Choosing N-representability conditions beyond P, Q and G: one C=C bond and one C–C σ bond of the molecule CCC1=C(F)C1

The molecule C₅H₇F (SMILES CCC1=C(F)C1, with its heavy atoms numbered from the left). Bond lengths in Å: C2–C3 1.47; C3–C4 1.29. We keep 6 electrons in 7 localized RHF/6-31G orbitals, and freeze the other 40. Filled in the mean field: 1 = σ(C3–C4), 2 = σ(C2–C3), 3 = π(C3–C4). Empty: 4 = π*(C3–C4), 5 = σ*(C2–C3), 6 = σ*(C3–C4), 7 = outer π(C3–C4). Outer orbitals lie beyond the valence shells.

H = Σ h_pq E_pq + ½ Σ (pq|rs)(E_pq E_rs − δ_qr E_ps), where E_pq = a_p†a_q + b_p†b_q, and a and b annihilate up and down electrons. Our bounds are for this finite model, defined by these rounded integrals, with h_pq = h_qp, (pq|rs) = (qp|rs) = (rs|pq) and all others zero. Repulsion integrals under 15 were replaced by their mean field. All energies are in millihartree.
h11 = −3427, h22 = −3020, h33 = −2595, h44 = −2317, h55 = −1957, h66 = −2139, h77 = −1572, h12 = −77, h15 = 19, h16 = −190, h23 = 3, h25 = 365, h26 = −11, h27 = 17, h34 = −223, h37 = 367, h45 = −1, h47 = 216, h56 = 122, h57 = 6, h67 = −7
(11|11) = 750, (11|22) = 399, (11|33) = 520, (11|44) = 516, (11|55) = 397, (11|66) = 684, (11|77) = 429, (22|22) = 703, (22|33) = 374, (22|44) = 398, (22|55) = 650, (22|66) = 426, (22|77) = 395, (33|33) = 468, (33|44) = 475, (33|55) = 362, (33|66) = 511, (33|77) = 399, (44|44) = 504, (44|55) = 387, (44|66) = 531, (44|77) = 405, (55|55) = 656, (55|66) = 424, (55|77) = 384, (66|66) = 678, (66|77) = 434, (77|77) = 412
(13|13) = 63, (14|14) = 25, (15|15) = 15, (16|16) = 148, (23|23) = 22, (24|24) = 28, (25|25) = 152, (26|26) = 23, (34|34) = 141, (36|36) = 28, (37|37) = 54, (45|45) = 22, (46|46) = 41, (47|47) = 63, (56|56) = 22, (67|67) = 15
(11|15) = 22, (11|25) = −99, (11|26) = 34, (11|37) = −97, (11|47) = −40, (22|15) = −21, (22|16) = 95, (22|25) = −24, (22|26) = −38, (22|27) = −17, (22|34) = 123, (22|37) = −61, (22|47) = −77, (22|56) = 20, (33|25) = −80, (33|37) = −68, (33|47) = −30, (44|25) = −88, (44|37) = −89, (44|47) = −35, (55|15) = −17, (55|16) = 95, (55|26) = −31, (55|27) = −17, (55|34) = 115, (55|37) = −65, (55|47) = −78, (55|56) = 21, (66|15) = 21, (66|25) = −110, (66|26) = 20, (66|37) = −111, (66|47) = −49, (77|16) = 51, (77|25) = −77, (77|34) = 64, (77|37) = −46, (77|47) = −53
(12|16) = 18, (13|17) = −15, (13|24) = 20, (13|45) = −15, (13|46) = 47, (14|36) = 26, (16|25) = −37, (16|34) = 109, (16|47) = −66, (17|46) = −16, (23|24) = 23, (23|35) = −15, (23|45) = −20, (24|35) = −18, (24|45) = −23, (24|46) = 15, (25|34) = −39, (25|37) = 38, (25|47) = 45, (25|56) = −16, (26|34) = −16, (26|56) = −18, (34|47) = −73, (35|45) = 16, (36|67) = −16, (37|47) = 31

How cheaply can we bound the energy E of the lowest singlet to within 0.3? The variational 2-RDM (two-electron reduced density matrix) lower bound, or bootstrap, is a semidefinite program. Its unknowns are the one- and two-body moments (expectation values), and it minimizes ⟨H⟩ under conditions that the true state meets. The moments that it finds, the minimizer, need not be those of any state. They can be taken real, and averaged over spin rotations. We start with the sum rules ⟨N⟩ = 6, ⟨E_pq N⟩ = 6⟨E_pq⟩ and ⟨S²⟩ = 0, and with ⟨O†O⟩ ≥ 0 for every O that removes two electrons (the P condition), adds two (Q) or moves one (G). At each step we try further conditions, going on to larger ones, up to a limit, if none gains much. We shortlist them by their results, and from that list keep the cheapest that meets the target, or else the cheapest that gains at least nine tenths as much as the best.

For orbital 1, say, α1 = a1†a1, β1 = b1†b1, α1′ = 1 − α1, n1 = E11, m1 = 2 − n1, S1 is its spin, and z1, s1 and d1 project on zero, single and double occupation. A configuration lists the number of electrons in each orbital. The upper bound comes from a trial state, here the lowest singlet eigenvector, at −11230.546. Its main configurations, with their weights rounded down, are 2220000 95.1%, 2202000 2.7%, 1211010 0.78%, 2020200 0.50%, 0220020 0.25%, 2111100 0.15%. Numbers are computed in floating point unless they are called proved. Proved bounds are rounded outwards. Unproved energies and gains can be off by 1 in their last digit, as we round them so that they add up. Working uses the printed numbers, an expectation value given without working uses the unrounded moments, and a 0 may be a small number rounded.

Step 1. P, Q and G give −11236.775, which leaves a gap of 6.229. We show a few of the moments, rounded, in units of 10⁻⁴. We mostly pick ones that differ a lot from the trial state's, or that a test below depends on.
moment | meaning | trial state | minimizer
d6 | σ*(C3–C4) doubly occupied | 30 | 43
z2 | σ(C2–C3) empty | 55 | 79
m1m2 | holes in σ(C3–C4) times holes in σ(C2–C3) | 7 | 104
m2n4 | holes in σ(C2–C3) times electrons in π*(C3–C4) | 34 | 128
S4·S6 | spin correlation of π*(C3–C4) and σ*(C3–C4) | −35 | −48
E52² | a pair from σ(C2–C3) to σ*(C2–C3) | −1445 | −1606
E32E54 | electrons from σ(C2–C3) to π(C3–C4) and from π*(C3–C4) to σ*(C2–C3) | 201 | 302
Against the trial state, the minimizer changes the terms of H that move no electrons by +8.18. Among the others, it saves most on moving a pair from σ(C2–C3) to σ*(C2–C3) (−2.46), then two electrons from σ(C3–C4) and π(C3–C4) to π*(C3–C4) and σ*(C3–C4) (−2.27), then a pair from σ(C3–C4) to σ*(C3–C4) (−1.50).
With K = n4 + n5 + n6 + n7 electrons excited, ⟨K(K − 1)⟩/⟨K⟩ would be 1 for double excitations alone. It is 1.04 in the trial state and 1.44 in the minimizer, whose excitations come in larger bunches.

Erdahl's T1 condition is ⟨O†O + OO†⟩ ≥ 0 for any sum O of products of three annihilators. The three-body terms cancel. T2 is like T1, but for products of a creator followed by two annihilators. The negative eigenvalues of the whole T1 matrix, over spin orbitals, add up to −991 in those units, with most weight on products of the orbitals 245 (11%), 136 (9%), 235 (5%) and 236 (5%). Those of T2 add up to −5300, led by 3†25 (4%), 4†25 (3%), 5†25 (2%) and 4†34 (2%).

To find the numbered tests, we scan thousands of simple inequalities at the minimizer, and pick a few that it breaks, favouring short ones with a large estimated gain.

(1) W = 3 S1·S6 + 2 S4·S6 vanishes unless σ*(C3–C4) has an unpaired electron. If only orbital 1 has one too, W ≥ −9/4, and if only 4 has, W ≥ −3/2. If both have, W is 5/4 in the quartet and −5/4 ± ½√7 in the doublets. So, rounding down, W ≥ −(21/8) s6.
⟨(21/8) s6 + 3 S1·S6 + 2 S4·S6⟩ = (21/8)(82) + 3(−49) + 2(−48) = −27.75, which is impossible. The trial state gives 18.2. Mixing in 27.75/45.95 ≈ 60% of the trial state would repair it, so alone it can close at most that much of the gap.

(2) This tests the amplitude for moving two electrons from σ(C2–C3) and π*(C3–C4) to π(C3–C4) and σ*(C2–C3) with the T2 operators u = b2†a2a5, v = b2†a3a4 and w = b3†a2a4, writing (u,v) for ⟨u†v + vu†⟩.
(u,u) = ⟨α2β2′α5 + α2′β2α5′⟩ = ⟨α2′ − α2′β2′ − α2′α5 + β2′α5⟩ = 90 − 79 − 83 + 78 = 6
(v,v) = ⟨β2′α3α4 + β2α3′α4′⟩ = ⟨α3′ − β2′α3′ + β2′α4 − α3′α4⟩ = 374 − 35 + 33 − 345 = 27
(w,w) = ⟨α2β3′α4 + α2′β3α4′⟩ = ⟨α2′ − α2′β3′ − α2′α4 + β3′α4⟩ = 90 − 35 − 31 + 319 = 343
(u,v) = ⟨a2†a5†a4a3⟩ = 3
(u,w) = ⟨−a5†b3†b2a4⟩ = −78
(v,w) = ⟨−a3†b3†b2a2⟩ = −35
For O = 5u + v + w, (O,O) = 25(6) + 27 + 343 + 10(3) + 10(−78) + 2(−35) = −300, which is impossible. The trial state gives 101.

T2′ extends T2 by letting each of its two squares add its own single annihilators, on any of the same orbitals, to O. Braces limit O to some orbitals. Three sets in braces give the orbitals for each of O's three factors. Doublet or quartet limits O to that spin. We can ask that a few orbitals have a positive reduced density matrix, with only the electron numbers and spins that the other orbitals can complete. Its higher moments are new unknowns, shared with any other condition on those orbitals.
A condition's cost is its number of Lagrange multipliers: one for an equation or inequality, and r(r + 1)/2 for each spin block with r rows, which makes 3724 for P, Q and G. Its least eigenvalue is that of its matrix at the current minimizer, in the moments' units, with a row for each distinct product of operators. Its gain is the rise in the bound when we add it and solve again. A density matrix has a row for each allowed state. Higher moments are chosen to make the least eigenvalue as large as possible, even where kept conditions share them.
To search for good orbitals for a type of condition, we estimate the gains of many choices, solve with up to three of the most promising, and list the best. Other candidates may just take the orbitals of a numbered test. In all we solve with 13 conditions, and list 8.
condition | cost | least eigenvalue | gain
(1) alone | 1 | – | 0.097
(2) with any coefficients | 6 | −12 | 0.377
T1 on {1,2,6} | 37 | −11 | 0.258
density matrix of {1,2,6} | 105 | −1.7 | 0.678
density matrix of {1,4,6} | 105 | −0.87 | 0.503
density matrices of {1,2,5}, {1,2,6} and {1,4,6} | 315 | −2.2 | 1.506
quartet T2 on {2,3,4,5,6}†{2,4,5}{3,4,5} | 465 | −23 | 1.707
T2′ on {2,3,4,5,6}†{2}{2,3,5} | 685 | −13 | 0.731
We keep quartet T2 on {2,3,4,5,6}†{2,4,5}{3,4,5}, and the gap falls to 4.522.

Step 2.
moment | meaning | trial state | minimizer
m1m2 | holes in σ(C3–C4) times holes in σ(C2–C3) | 7 | 88
m2n5 | holes in σ(C2–C3) times electrons in σ*(C2–C3) | 244 | 278
m2n6 | holes in σ(C2–C3) times electrons in σ*(C3–C4) | 13 | 85
S3·S6 | spin correlation of π(C3–C4) and σ*(C3–C4) | 19 | 28
E41E63 | electrons from σ(C3–C4) to π*(C3–C4) and from π(C3–C4) to σ*(C3–C4) | 119 | −16
⟨K(K − 1)⟩/⟨K⟩ is 1.37, against 1.04 in the trial state.

The negative eigenvalues of T1 add up to −723, led by 136 (11%), 146 (7%), 245 (7%) and 236 (5%). Those of T2 add up to −3617, led by 4†16 (3%), 2†16 (3%), 6†16 (2%) and 4†34 (2%).

(3) The spin of π(C3–C4) can couple to σ*(C3–C4) only while that holds one electron, and S3·S6 is −¾ in a singlet and ¼ in a triplet. So S3·S6 ≤ ¼ s6.
⟨¼ s6 − S3·S6⟩ = ¼(80) − 28 = −8, which is impossible. The trial state gives 2.9. So alone it can close at most 8/10.9 ≈ 73% of the gap.

(4) X = m2 − n5, or 2 less the electrons in σ(C2–C3) and σ*(C2–C3), takes integer values, so X² ≥ X.
⟨X⟩ = ⟨m2 − n5⟩ = 173 − 150 = 23
⟨X²⟩ = ⟨m2 + n5 + 2 z2 + 2 d5 − 2 m2n5⟩ = 173 + 150 + 2(66) + 2(58) − 2(278) = 15
⟨½X(X − 1)⟩ = ½(15) − ½(23) = −4, which is impossible. The trial state gives 4.3.

We solve with 14 conditions, and list 8.
condition | cost | least eigenvalue | gain
(3) alone | 1 | – | 0.068
(4) for every choice of orbitals | 21 | – | 0.034
T1 on {1,2,6} | 37 | −13 | 0.232
(3) for every choice of orbitals | 42 | – | 0.117
density matrix of {1,2,5} | 105 | −1.5 | 0.500
density matrices of {1,2,5}, {1,2,6} and {1,4,6} | 315 | −1.5 | 0.967
quartet T2 on {1,2,3,4,5,6}†{1,4,6}{3,4,6} | 666 | −12 | 0.883
doublet T1 on {3,6}{1,2,6}{1,2,4,5,6} | 703 | −17 | 1.005
We keep the density matrices of {1,2,5}, {1,2,6} and {1,4,6}, and the gap falls to 3.555.

Step 3.
moment | meaning | trial state | minimizer
z1 | σ(C3–C4) empty | 30 | 39
m2m3 | holes in σ(C2–C3) times holes in π(C3–C4) | 39 | 98
m3n5 | holes in π(C3–C4) times electrons in σ*(C2–C3) | 37 | 86
S1·S3 | spin correlation of σ(C3–C4) and π(C3–C4) | −35 | −43
E43² | a pair from π(C3–C4) to π*(C3–C4) | −3255 | −3375
⟨K(K − 1)⟩/⟨K⟩ is 1.29, against 1.04 in the trial state.

The negative eigenvalues of T1 add up to −490, led by 136 (8%), 146 (7%), 245 (6%) and 126 (6%). Those of T2 add up to −2481, led by 4†34 (3%), 4†16 (3%), 3†34 (3%) and 4†25 (2%).

(5) The spin of σ(C3–C4) can't pair fully with π(C3–C4) and σ*(C3–C4) at once. They have spin j ≤ 1, and its product with a spin ½ is at least −(j + 1)/2. So S1·(S3 + S6) ≥ −s1.
⟨s1 + S1·S3 + S1·S6⟩ = 85 + (−43) + (−49) = −7, which is impossible. The trial state gives 2.4.

The stability condition is ⟨[O†, [H, O]]⟩ ≥ 0 for every combination O of the E_pq, which keeps N and S and so can't lower the energy.
We solve with 26 conditions, and list 12. From a long list like this one we also drop some at random, but never the best of all.
condition | cost | least eigenvalue | gain
T1 on {1,3,6} | 37 | −3.2 | 0.009
density matrix of {1,3,6} | 105 | −0.56 | 0.099
T2′ on {1,3,6} | 606 | −8.1 | 0.061
doublet T1 on {1,2}{4,5,6}{1,2,3,7} | 666 | −9.3 | 0.405
doublet T1 on {3,6}{1,2,6}{1,2,4,5,6} | 703 | −9.9 | 0.327
T1 on {2,3,4,5,6} | 875 | −6.6 | 0.326
stability condition | 1225 | – | 0.000
quartet T2 on {1,3,4,6,7} | 1275 | −11 | 0.411
T2 on {1,2,5,6}†{1,6}{3,4,7} | 1476 | −9.6 | 0.406
T1 on {1,2,3,4,5,6} | 2695 | −17 | 1.302
quartet T2 on {1,3,4,5,6,7}†{1,3,4,7}{2,3,4,6,7} | 3570 | −13 | 0.984
T1 on {1,2,3,6}{1,2,3,6,7}{2,3,4,5,6,7} | 4381 | −16 | 1.303
We keep T1 on {1,2,3,4,5,6}, and the gap falls to 2.253.

Step 4.
moment | meaning | trial state | minimizer
d7 | outer π(C3–C4) doubly occupied | 5 | 13
m1m2 | holes in σ(C3–C4) times holes in σ(C2–C3) | 7 | 45
m1n7 | holes in σ(C3–C4) times electrons in outer π(C3–C4) | 1 | 40
n6n7 | electrons in σ*(C3–C4) times electrons in outer π(C3–C4) | 1 | 34
E61E43 | electrons from σ(C3–C4) to σ*(C3–C4) and from π(C3–C4) to π*(C3–C4) | −1588 | −1627
Against the trial state, the minimizer changes the terms of H that move no electrons by +4.15. Among the others, it saves most on moving two electrons from σ(C3–C4) and π(C3–C4) to π*(C3–C4) and σ*(C3–C4) (−0.99), then a pair from π(C3–C4) to π*(C3–C4) (−0.90), then a pair from π(C3–C4) to outer π(C3–C4) (−0.75).
⟨K(K − 1)⟩/⟨K⟩ is 1.22, against 1.04 in the trial state.

The negative eigenvalues of T1 add up to −246, led by 137 (13%), 334 (7%), 127 (6%) and 134 (6%). Those of T2 add up to −1655, led by 4†17 (3%), 6†17 (3%), 6†37 (3%) and 7†46 (3%).

(6) This tests the amplitude for moving two electrons from σ(C3–C4) and π(C3–C4) to π*(C3–C4) and σ*(C3–C4) with the T2 operators u = b6†a3b7, v = a6†a3a7, w = b6†b3a7 and x = b1†a4b7.
(u,u) = ⟨α3β6′β7 + α3′β6β7′⟩ = ⟨β7 + α3′β6 − α3′β7 − β6β7⟩ = 19 + 34 − 11 − 10 = 32
(v,v) = ⟨α3α6′α7 + α3′α6α7′⟩ = ⟨α7 + α3′α6 − α3′α7 − α6α7⟩ = 19 + 20 − 19 − 10 = 10
(w,w) = ⟨β3β6′α7 + β3′β6α7′⟩ = ⟨α7 + β3′β6 − β3′α7 − β6α7⟩ = 19 + 20 − 11 − 7 = 21
(x,x) = ⟨β1′α4β7 + β1α4′β7′⟩ = ⟨1 − β1′ − α4 − β7 + β1′α4 + β1′β7 + α4β7⟩ = 10000 − 80 − 340 − 19 + 32 + 9 + 4 = 9606
(u,v) = ⟨a6†b7†b6a7⟩ = −3
(u,w) = ⟨−a3†b7†b3a7⟩ = −8
(u,x) = ⟨−a4†b6†b1a3⟩ = 527
(v,w) = ⟨a3†b6†b3a6⟩ = −15
(v,x) = 0
(w,x) = 0
For O = 18u + 17v + 15w − x, (O,O) = 324(32) + 289(10) + 225(21) + 9606 + 612(−3) + 540(−8) − 36(527) + 510(−15) − 34(0) − 30(0) = −5189, which is impossible. The trial state gives 4609.

(7) X = α3′ + β7 − α7 takes integer values, so X(X − 1) ≥ 0.
⟨½X(X − 1)⟩ = ⟨α7 − α3′α7 + α3′β7 − α7β7⟩ = 18.7 − 18.7 + 10.8 − 13.4 = −2.6, which is impossible. The trial state gives 1.23. So alone it can close at most 2.6/3.83 ≈ 68% of the gap.

We solve with 13 conditions, and list 10.
condition | cost | least eigenvalue | gain
(7) alone | 1 | – | 0.020
(6) with any coefficients | 10 | −6.0 | 0.074
density matrix of {3,7} | 15 | −0.72 | 0.025
stability condition | 1225 | – | 0.000
doublet T1 on {1,4}{1,2,3,5,6,7}{2,3,4,5,6,7} | 2628 | −9.9 | 0.510
quartet T2 on {3,4,6,7}†{1,3,4,5,6,7}{2,3,4,5,6,7} | 3570 | −9.5 | 0.500
T2′ on {1,3,4,6,7}†{1,3,6}{1,3,7} | 3705 | −9.6 | 0.247
all of T1 | 6958 | −12 | 0.954
quartet T2 on {1,2,3,5,6,7}†{1,3,4,5,6,7}{2,3,4,5,6,7} | 8001 | −10 | 0.988
T2′ on {1,3,4,6,7} | 10455 | −16 | 0.596
We keep all of T1, and the gap falls to 1.299.

Step 5.
moment | meaning | trial state | minimizer
m1m2 | holes in σ(C3–C4) times holes in σ(C2–C3) | 7 | 35
m1n5 | holes in σ(C3–C4) times electrons in σ*(C2–C3) | 10 | 37
m2n6 | holes in σ(C2–C3) times electrons in σ*(C3–C4) | 13 | 39
E43² | a pair from π(C3–C4) to π*(C3–C4) | −3255 | −3294
E61E43 | electrons from σ(C3–C4) to σ*(C3–C4) and from π(C3–C4) to π*(C3–C4) | −1588 | −1641

The negative eigenvalues of T2 add up to −359, led by 4†34 (4%), 6†16 (4%), 5†25 (4%) and 6†37 (3%).

We solve with 9 conditions, and list 6.
condition | cost | least eigenvalue | gain
stability condition | 1225 | – | 0.000
quartet T2 on {1,3,4,6,7}†{1,3,4,6}{2,3,4,6,7} | 2485 | −1.9 | 0.065
T2′ on {1,3,6,7} | 2928 | −1.1 | 0.013
quartet T2 | 10878 | −4.1 | 0.374
T2 on {1,2,3,4,5,6} | 27531 | −5.2 | 0.344
T2′ on {1,2,3,4,5,6} | 30201 | −9.0 | 0.496
We keep T2′ on {1,2,3,4,5,6}, and the gap falls to 0.803.

Step 6.
moment | meaning | trial state | minimizer
d7 | outer π(C3–C4) doubly occupied | 5 | 6
m3 | holes in π(C3–C4) | 684 | 700
n4 | electrons in π*(C3–C4) | 660 | 673
E43E74 | electrons from π(C3–C4) to π*(C3–C4) and from π*(C3–C4) to outer π(C3–C4) | 10 | 15
E61E43 | electrons from σ(C3–C4) to σ*(C3–C4) and from π(C3–C4) to π*(C3–C4) | −1588 | −1613

The negative eigenvalues of T2 add up to −121, led by 7†57 (5%), 4†17 (5%), 7†37 (4%) and 5†27 (4%).

(8) This tests the amplitude for moving an electron from π(C3–C4) to outer π(C3–C4) with the T2 operators u = b7†a3a7, v = b4†a4a7, w = b4†a3a7 and x = b6†a6a7.
(u,u) = ⟨α3α7β7′ + α3′α7′β7⟩ = ⟨α7 − α3′α7 + α3′β7 − α7β7⟩ = 1
(v,v) = ⟨α4β4′α7 + α4′β4α7′⟩ = ⟨β4 − α4β4 + α4α7 − β4α7⟩ = 50
(w,w) = ⟨α3β4′α7 + α3′β4α7′⟩ = ⟨α7 + α3′β4 − α3′α7 − β4α7⟩ = 291
(x,x) = ⟨α6β6′α7 + α6′β6α7′⟩ = ⟨β6 − α6β6 + α6α7 − β6α7⟩ = 46
(u,v) = ⟨−a4†b7†b4a3⟩ = −6
(u,w) = ⟨b7†b4α3′ − b7†b4α7⟩ = 14
(u,x) = ⟨−a6†b7†b6a3⟩ = 0
(v,w) = ⟨−a4†a3β4 + a4†a3α7⟩ = 2
(v,x) = ⟨−a4†b6†b4a6⟩ = −24
(w,x) = ⟨−a6†b4†b6a3⟩ = 0
For O = 20u + 3v − w + x, (O,O) = 400(1) + 9(50) + 291 + 46 + 120(−6) − 40(14) + 40(0) − 6(2) + 6(−24) − 2(0) = −249, which is impossible. The trial state gives 132. So alone it can close at most 249/381 ≈ 65% of the gap.

We solve with 6 conditions, and list 5.
condition | cost | least eigenvalue | gain
(8) alone | 1 | – | 0.021
density matrix of {3,4,6,7} | 902 | −0.02 | 0.040
T2 on {3,4,6,7} | 2380 | −0.66 | 0.026
quartet T2 | 10878 | −2.2 | 0.124
all of T2′ | 74781 | −9.3 | 0.690
We keep all of T2′, and the gap falls to 0.113.

These six additions cost 115415, and meet the target. Leaving out each addition in turn would lose 0.000, 0.000, 0.000, 0.000, 0.000 and 0.690. So T2′ on {1,2,3,4,5,6}, the costliest that the target can spare, could now be dropped, which would save 30201 and leave a gap of 0.113. For comparison, P, Q and G would leave 1.338 with all of T1 at a cost of 6958.

For the conditions that we kept, the Lagrange multipliers write H as a constant plus terms with nonnegative expectation values (a sum-of-squares certificate, too long to print). Rounding them and the trial state, checking in exact arithmetic and rounding the result outwards proves −11230.660 ≤ E ≤ −11230.546.
Evaluating the certificate in the trial state shows where the remaining gap is, rounded so as to add up: 0.001 in P, 0.001 in Q, 0.057 in G, 0.002 in all of T1 and 0.052 in all of T2′. The other conditions have under 0.001 each.